Metropolis dynamics of an Ising chain with a three-spin coupling

Each site of an infinite chain has a spin + or −. A configuration's weight has a factor 2 for each triple of consecutive spins whose product is +, 1/2 for each pair of equal neighbours and 1/2 for each + spin. Each site flips at the rate min(1, new weight/old weight). Bound the generator's gap Δ in equilibrium.

All bounds are rounded outwards (lower ones down, upper ones up). The percentage width comes from the printed bounds, as does the percentage after “at least”, which is rounded down.

Minus the generator is H = Σhᵢ, where hᵢ flips site i (the dot), and is a projector times the sum g of its two rates:
context | + → − | − → + | g
++·++ ++·−− +−·−+ −−·++ | 1 | 1 | 2
++·+− ++·−+ +−·++ −+·++ −+·−− −−·+− | 1 | 1/4 | 5/4
+−·+− −+·+− −+·−+ | 1 | 1/16 | 17/16
+−·−− −−·−+ | 1/4 | 1 | 5/4
−−·−− | 1/16 | 1 | 17/16

Path coupling gives Δ ≥ κ if a one-site difference between two copies always heals faster, by κ, than it spreads. It spreads to a neighbour at the difference of that neighbour's two flip rates. The worst contexts, one for each net rate:
context | healing rate | spreading rates at offsets −2,−1,1,2 | net
+++−·+−−− | 17/16 | 0, 3/4, 15/16, 3/4 | −11/8
+−+−·+−−− | 17/16 | 3/4, 3/16, 15/16, 3/4 | −25/16
++−+·−−++ | 5/4 | 3/4, 3/4, 3/4, 3/4 | −7/4
++−−·+−−− | 5/4 | 3/4, 3/4, 15/16, 3/4 | −31/16
++−−·−−++ | 17/16 | 3/4, 15/16, 15/16, 3/4 | −37/16
So it fails.

On 2 free sites (in parentheses) between fixed ones, the slowest blocks of H are
++(++,+−,−+,−−)++ (and 2 more with this spectrum): [[8,−4,−4,0], [−4,8,0,−4], [−4,0,8,−4], [0,−1,−1,2]]/4, eigenvalues 0, 1, 2, 7/2
++(++,+−,−+,−−)+− (and 3 more with this spectrum): [[32,−16,−16,0], [−4,20,0,−16], [−16,0,32,−16], [0,−4,−1,5]]/16, characteristic polynomial x(64x³ − 356x² + 581x − 286), eigenvalues 0, 0.956, 1.51, 3.10
+−(++,+−,−+,−−)−+ (and 1 more with this spectrum): [[32,−16,−16,0], [−1,5,0,−4], [−1,0,5,−4], [0,−16,−16,32]]/16, eigenvalues 0, 5/16, 2, 37/16
+−(++,+−,−+,−−)−− (and 1 more with this spectrum): [[32,−16,−16,0], [−4,8,0,−4], [−1,0,2,−1], [0,−16,−16,32]]/16, characteristic polynomial x(x − 2)(16x² − 42x + 11), eigenvalues 0, (21 − √265)/16, 2, (21 + √265)/16
−+(++,+−,−+,−−)+−: [[32,−16,−16,0], [−4,20,0,−16], [−4,0,20,−16], [0,−1,−1,2]]/16, characteristic polynomial x(4x − 5)(32x² − 108x + 73), eigenvalues 0, (27 − √145)/16, 5/4, (27 + √145)/16

On 3 free sites, the slowest blocks of H are
+−(+++,++−,+−+,+−−,−++,−+−,−−+,−−−)−+: [[48,−16,−16,0,−16,0,0,0], [−4,36,0,−16,0,−16,0,0], [−1,0,33,−16,0,0,−16,0], [0,−4,−16,24,0,0,0,−4], [−4,0,0,0,36,−16,−16,0], [0,−1,0,0,−1,3,0,−1], [0,0,−16,0,−4,0,24,−4], [0,0,0,−16,0,−16,−16,48]]/16, eigenvalues 0, 0.241, 5/4, 1.95, 5/2, …
+−(+++,++−,+−+,+−−,−++,−+−,−−+,−−−)−− (and 1 more with this spectrum): [[48,−16,−16,0,−16,0,0,0], [−16,48,0,−16,0,−16,0,0], [−1,0,21,−4,0,0,−16,0], [0,−4,−16,24,0,0,0,−4], [−4,0,0,0,36,−16,−16,0], [0,−1,0,0,−4,6,0,−1], [0,0,−16,0,−4,0,21,−1], [0,0,0,−16,0,−16,−16,48]]/16, eigenvalues 0, 0.288, 1.22, 1.89, 2.21, …

A short certificate, checked exactly, is M = 0.5{h₁,h₂} + 0.5{h₂,h₃} + {h₁,h₃} + ΣᵢΣ_P aᵢ(P) g(P) Pᵢ ≥ 0, where h = Σg(P) P, with one projector P for each context:
context | g | a₁, a₂, a₃ | g − Σa
++·++ | 2 | 0.8, 0.4, 0.71 | 0.09
++·+− | 5/4 | 0.35, 0.75, 0.06 | 0.09
++·−+ | 5/4 | 0.7, −0.05, 0.51 | 0.09
++·−− | 2 | 0.65, 0.2, 1.06 | 0.09
+−·++ | 5/4 | 0.55, 0, 0.61 | 0.09
+−·+− | 17/16 | 0.27, 0.63, 0.07 | 0.0925
+−·−+ | 2 | 0.85, 0.24, 0.82 | 0.09
+−·−− | 5/4 | 0.52, 0.59, 0.05 | 0.09
−+·++ | 5/4 | 0.1, 0.8, 0.26 | 0.09
−+·+− | 17/16 | 0.15, 0.65, 0.17 | 0.0925
−+·−+ | 17/16 | 0.07, 0.63, 0.27 | 0.0925
−+·−− | 5/4 | 0.13, 0.42, 0.61 | 0.09
−−·++ | 2 | 1.1, 0.2, 0.61 | 0.09
−−·+− | 5/4 | 0.61, 0.42, 0.13 | 0.09
−−·−+ | 5/4 | 0.06, 0.59, 0.51 | 0.09
−−·−− | 17/16 | 0.2, 0.57, 0.2 | 0.0925
The anticommutators have total weight 1 at each distance up to 2, as in H², and farther terms commute and have products ≥ 0. So the translates of M add up to at most H² − 0.09H, and Δ ≥ 0.09.

The transfer matrix on ++, +−, −+, −− is [[2,4,0,0], [0,0,2,4], [1,8,0,0], [0,0,4,2]]/4. From 16x⁴ − 16x³ − 12x² − 18x + 9 = 0 its top eigenvalue is 1.711, with left vector (1, 6.246, 4.842, 5.160) and right (1, 1.211, 1.562, 1.290). Unrounded, these give P(+++) = 0.013, P(++−) = 0.031, P(+−+) = 0.125, P(+−−) = 0.207, P(−++) = 0.031, P(−+−) = 0.301, P(−−+) = 0.207, P(−−−) = 0.085.

Upper bounds. A test function Σₓe^(ikx)uₓ gives Δ ≤ f/S, its Dirichlet form over its variance, per site. Below, [w] is 1 where the string w occurs and 0 elsewhere. For u = [+−−+] at k = 2π/3, f sums probability × rate × |change|² over one direction of each move that contributes: ++(−→+)−+ 0.013697 × 1/4 × 1; ++(−→+)−−+ 0.0040036 × 1 × 1; −+(−→+)−+ 0.13265 × 1/16 × 1; −+(−→+)−−+ 0.038773 × 1/4 × 1; +−(−→+)++ 0.013697 × 1/4 × 1; +−(−→+)+− 0.13265 × 1/16 × 1; +−(−→+)−−+ 0.012504 × 1 × 1; +−−(−→+)++ 0.0040036 × 1 × 1; +−−(−→+)+− 0.038773 × 1/4 × 1; +−−(−→+)−+ 0.012504 × 1 × 1; +−−(−→+)−−+ 0.0036549 × 1 × 4; +−−(−→+)−−− 0.0015096 × 1 × 1; −−−(−→+)−−+ 0.0015096 × 1 × 1. S is the Fourier sum of the covariances at all distances, and both come from unrounded values. The best few distinct bounds from each length of string, with k the best multiple of π/2 or π/3 for each u:
u | mean | covariance at distance 0, 1, … | k | S | f | Δ ≤
spin | −0.248 | 0.938, −0.389, −0.0131 | 2π/3 | 1.713 | 0.6415 | 0.375
[+−] | 0.332 | 0.222, −0.110, 0.00326 | 2π/3 | 0.4176 | 0.1914 | 0.459
[−−] | 0.292 | 0.207, 0.0000309, −0.0604 | 2π/3 | 0.3775 | 0.1475 | 0.391
[+−−] | 0.207 | 0.164, −0.0428, −0.0428 | 2π/3 | 0.3638 | 0.1846 | 0.508
[−+−] | 0.301 | 0.210, −0.0905, 0.0123 | 2π/3 | 0.3734 | 0.1411 | 0.378
[+−−+] | 0.146 | 0.125, −0.0214, −0.0214, 0.0371 | 2π/3 | 0.2743 | 0.09347 | 0.341
Optimizing u on 3, 4, 5, 7, 9 sites (4, 8, 16, 64, 256 parameters, 0.6 s) gives Δ ≤ 0.252, 0.239, 0.2375, 0.2365, 0.2363 at k = 35π/48, 17π/24, 17π/24, 17π/24, 17π/24.

Lower bounds. Let εₘ be the least nonzero level of m consecutive terms with the worst fixed boundary. Terms more than 2 apart commute, so their products are ≥ 0, and ‖h‖ ≤ 2. Squaring the block and adding its translates, as Knabe did, then gives Δ ≥ (mεₘ − 2² × 2)/(m − 2), which no length below makes positive. More flexibly, a semidefinite program makes Σᵢⱼhᵢhⱼ/(m − |i − j|) − γΣhᵢ/m + Y⊗1 − 1⊗Y ≥ 0 on the block, where Y acts on the excited states of m − 1 terms, within each class of strings that they connect. Over all translates Y cancels and only distant products are missing, so H² ≥ γH and Δ ≥ γ.
m | largest matrix | εₘ ≥ | that boundary | unknowns in Y | γ | seconds
3 | 8 | 0.2414 | +−…−+ | 96 | 0.159 | 0.08
4 | 16 | 0.2548 | +−…+− | 448 | 0.203 | 0.2
5 | 32 | 0.2511 | +−…−− | 1920 | 0.219 | 2
6 | 64 | 0.2334 | +−…−+ | 7936 | 0.2287 | 84
7 | 128 | 0.2409 | +−…+− | – | not run | 0.2
8 | 256 | 0.2445 | +−…−− | – | not run | 0.6

What mattered at m = 5. Each version of that inequality is limited by a worst block state (uncertified), whose products at distance 0, 1, … add up to about the best γ, in units of its energy. With Y = 0 it has 20, 26, 8, 26, 20% of its energy on successive terms, whereas Y forces equal shares.
version | % of its energy in the leading contexts | products by distance | γ
Y = 0 | −+·−−: 26, −−·+−: 26, −−·−−: 18, +−·+−: 7, the rest: 23 | 1.200, −1.029, −0.188, 0.010, 0.001 | none
no products beyond distance 2 | −−·−−: 20, +−·+−: 14, −+·−+: 14, −+·−−: 12, the rest: 40 | 1.192, −0.873, −0.141 | 0.177
full | −−·−−: 16, −+·−−: 13, −−·+−: 13, +−·+−: 12, the rest: 46 | 1.214, −0.865, −0.157, 0.025, 0.004 | 0.219

So 0.2287 ≤ Δ ≤ 0.2363, a width of 3.2% of the upper bound. The level ε₈ exceeds Δ by at least 3.4%.